The order of the low levels of He₂H₃⁵⁺ (centred square, R = 2.5 bohr)

Two electrons move in the continuum around fixed nuclei: He(1), H(2), He(2) and H(3) go round a square, at a distance R from H(1) at its centre, where R = 2.5. In atomic units Ĥ = h₁ + h₂ + 1/r₁₂, with h = −∇²/2 − 1/r_H(1) − 2/r_He(1) − 1/r_H(2) − 2/r_He(2) − 1/r_H(3). Energies omit the nuclear repulsion, 2·1/2.5 + 2·2/2.5 + 4·2/3.5355 + 1/5 + 4/5 ≈ 5.663. The point group is D2h, with H(1) at (0, 0, 0), He(1) at (2.50, 0, 0) and H(2) at (0, 2.50, 0) and the others placed by symmetry. Levels are numbered 1¹Ag, 2¹Ag, … in each sector. How much of their order can be proved?

Bounds are rounded outwards (lower ones down, upper ones up). Gaps come from the printed numbers.

The states of h below −1.06 are counted by the eigenvalues above 1 of its Birman–Schwinger kernel. Expanding that in 1925 Sturmians, with a bound on the rest, shows that eigenvalue number 28 is at most 0.986, so there are only 27: 7×ag + 5×b₃u + 4×b₂u + 4×b₁u + 3×b₁g + 2×b₂g + b₃g + au. Gaussian orbitals |i⟩ approximate those, and b₂g + b₂u + ag + b₁g more allow for correlation. Bounds on their residuals prove h ≥ Σ eᵢ|i⟩⟨i| − 1.06(1 − P), where P projects on all 31. These are the main ones used below, with their radius about the centre of charge, their mean inverse distance from each kind of centre (which shows where they sit) and their e:

orbital | √⟨r²⟩ | ⟨1/r_H(1)⟩ | ⟨1/r_He(1)⟩ | ⟨1/r_H(2)⟩ | e
1ag | 2.49 | 0.46 | 1.04 | 0.30 | −3.406
1b₃u | 2.55 | 0.42 | 1.09 | 0.29 | −3.386
2ag | 1.59 | 1.11 | 0.48 | 0.41 | −2.770
1b₂u | 2.39 | 0.50 | 0.33 | 0.60 | −2.315
3ag | 2.7 | 0.56 | 0.30 | 0.66 | −2.056
1b₁u | 2.4 | 0.52 | 0.37 | 0.33 | −1.995

Without repulsion a configuration has its bare energy, the sum of its e. A state with an electron outside P is only known to lie above −3.406 − 1.06 = −4.466, a ceiling on every bound from these orbitals. Bazley's projection restores part of the repulsion: by Cauchy–Schwarz, 1/r₁₂ is at least the operator that is (Q r₁₂ Q)⁻¹ on a set Q of configurations and 0 elsewhere, so that replacement lowers every level. Here Q holds all 961 products, and the true Ĥ in the same space gives upper bounds (42 s). Each gap is relative to the level's distance below the one-electron ion at −3.401.

level | leading configuration (uncertified) | its bare energy | lower | upper | gap
1¹Ag | (1ag)² 52% | −3.406 − 3.406 = −6.812 | −6.580 | −6.569 | 0.35%
1³B₃u | 1ag 1b₃u over 99% | −3.406 − 3.386 = −6.792 | −6.579 | −6.568 | 0.35%
1¹B₃u | 1b₃u 2ag 53% | −3.386 − 2.770 = −6.156 | −5.947 | −5.885 | 2.5%
2¹Ag | 1ag 2ag 52% | −3.406 − 2.770 = −6.176 | −5.944 | −5.883 | 2.5%
1³Ag | 1ag 2ag 98% | −3.406 − 2.770 = −6.176 | −5.805 | −5.791 | 0.59%
2³B₃u | 1b₃u 2ag 98% | −3.386 − 2.770 = −6.156 | −5.786 | −5.772 | 0.59%
3¹Ag | 1ag 2ag 41% | −3.406 − 2.770 = −6.176 | −5.649 | −5.524 | 5.9%
2¹B₃u | 1ag 1b₃u 47% | −3.406 − 3.386 = −6.792 | −5.646 | −5.520 | 5.9%
1³B₂u | 1ag 1b₂u 97% | −3.406 − 2.315 = −5.721 | −5.409 | −5.398 | 0.55%
1¹B₂u | 1ag 1b₂u 97% | −3.406 − 2.315 = −5.721 | −5.400 | −5.389 | 0.55%
1³B₁g | 1b₃u 1b₂u 97% | −3.386 − 2.315 = −5.701 | −5.391 | −5.381 | 0.51%
1¹B₁g | 1b₃u 1b₂u 97% | −3.386 − 2.315 = −5.701 | −5.390 | −5.380 | 0.51%
2³Ag | 1ag 3ag 98% | −3.406 − 2.056 = −5.462 | −5.166 | −5.151 | 0.86%
4¹Ag | 1ag 3ag 96% | −3.406 − 2.056 = −5.462 | −5.163 | −5.147 | 0.92%
3¹B₃u | 1b₃u 3ag 98% | −3.386 − 2.056 = −5.442 | −5.149 | −5.134 | 0.87%
3³B₃u | 1b₃u 3ag 98% | −3.386 − 2.056 = −5.442 | −5.149 | −5.134 | 0.87%
1³B₁u | 1ag 1b₁u 88% | −3.406 − 1.995 = −5.401 | −5.091 | −5.080 | 0.66%
1¹B₁u | 1ag 1b₁u 85% | −3.406 − 1.995 = −5.401 | −5.081 | −5.069 | 0.72%
1¹B₂g | 1b₃u 1b₁u 84% | −3.386 − 1.995 = −5.381 | −5.074 | −5.064 | 0.60%
1³B₂g | 1b₃u 1b₁u 87% | −3.386 − 1.995 = −5.381 | −5.074 | −5.064 | 0.60%

The same calculation puts every other level at −4.966 or above, so exactly 11·1 + 9·3 = 38 states lie lower, counting each level's spin and spatial degeneracy. The proved order is {1¹Ag, 1³B₃u} < {1¹B₃u, 2¹Ag} < 1³Ag < 2³B₃u < {3¹Ag, 2¹B₃u} < {1³B₂u, 1¹B₂u, 1³B₁g, 1¹B₁g} < {2³Ag, 4¹Ag, 3¹B₃u, 3³B₃u} < {1³B₁u, 1¹B₁u, 1¹B₂g, 1³B₂g}, with chains of overlapping enclosures in braces. Within braces, 1³B₂u lies below 1³B₁g and 1¹B₁g; 2³Ag lies below 3¹B₃u and 3³B₃u; 1³B₁u lies below 1¹B₂g and 1³B₂g.

Separate Temple–Lehmann bounds with correlated Gaussians narrow 1¹Ag to [−6.5694818, −6.5694376], 1³B₃u to [−6.5689845, −6.5689599], 1¹B₃u to [−5.89648, −5.89488] and 2³B₃u to [−5.77497, −5.77401]. That sharpens the order to 1¹Ag < 1³B₃u < {2¹Ag, 1¹B₃u} < 1³Ag < 2³B₃u < {3¹Ag, 2¹B₃u} < {1³B₂u, 1¹B₂u, 1³B₁g, 1¹B₁g} < {2³Ag, 4¹Ag, 3¹B₃u, 3³B₃u} < {1³B₁u, 1¹B₁u, 1¹B₂g, 1³B₂g}. Within braces, 1³B₂u lies below 1³B₁g and 1¹B₁g; 2³Ag lies below 3¹B₃u and 3³B₃u; 1³B₁u lies below 1¹B₂g and 1³B₂g.

Where one configuration makes up at least half of both a triplet and a singlet of the same symmetry, the best of these enclosures test Hund's rule. The means are those of the pure configuration in each spin:

configuration | levels | ⟨r₁₂⟩ | ⟨1/r₁₂⟩ | singlet − triplet | lower level
1ag 2ag | 1³Ag, 2¹Ag | 2.83, 2.68 | 0.393, 0.518 | [−0.153, −0.078] | singlet
1b₃u 2ag | 2³B₃u, 1¹B₃u | 2.94, 2.69 | 0.390, 0.487 | [−0.12247, −0.11991] | singlet
1ag 1b₂u | 1³B₂u, 1¹B₂u | 3.34, 3.27 | 0.332, 0.351 | [−0.002, 0.020] | undecided
1b₃u 1b₂u | 1³B₁g, 1¹B₁g | 3.37, 3.35 | 0.329, 0.337 | [−0.009, 0.011] | undecided
1ag 3ag | 2³Ag, 4¹Ag | 3.52, 3.50 | 0.311, 0.322 | [−0.012, 0.019] | undecided
1b₃u 3ag | 3³B₃u, 3¹B₃u | 3.57, 3.56 | 0.306, 0.309 | [−0.015, 0.015] | undecided
1ag 1b₁u | 1³B₁u, 1¹B₁u | 3.26, 3.16 | 0.360, 0.395 | [−0.001, 0.022] | undecided
1b₃u 1b₁u | 1³B₂g, 1¹B₂g | 3.27, 3.25 | 0.358, 0.381 | [−0.010, 0.010] | undecided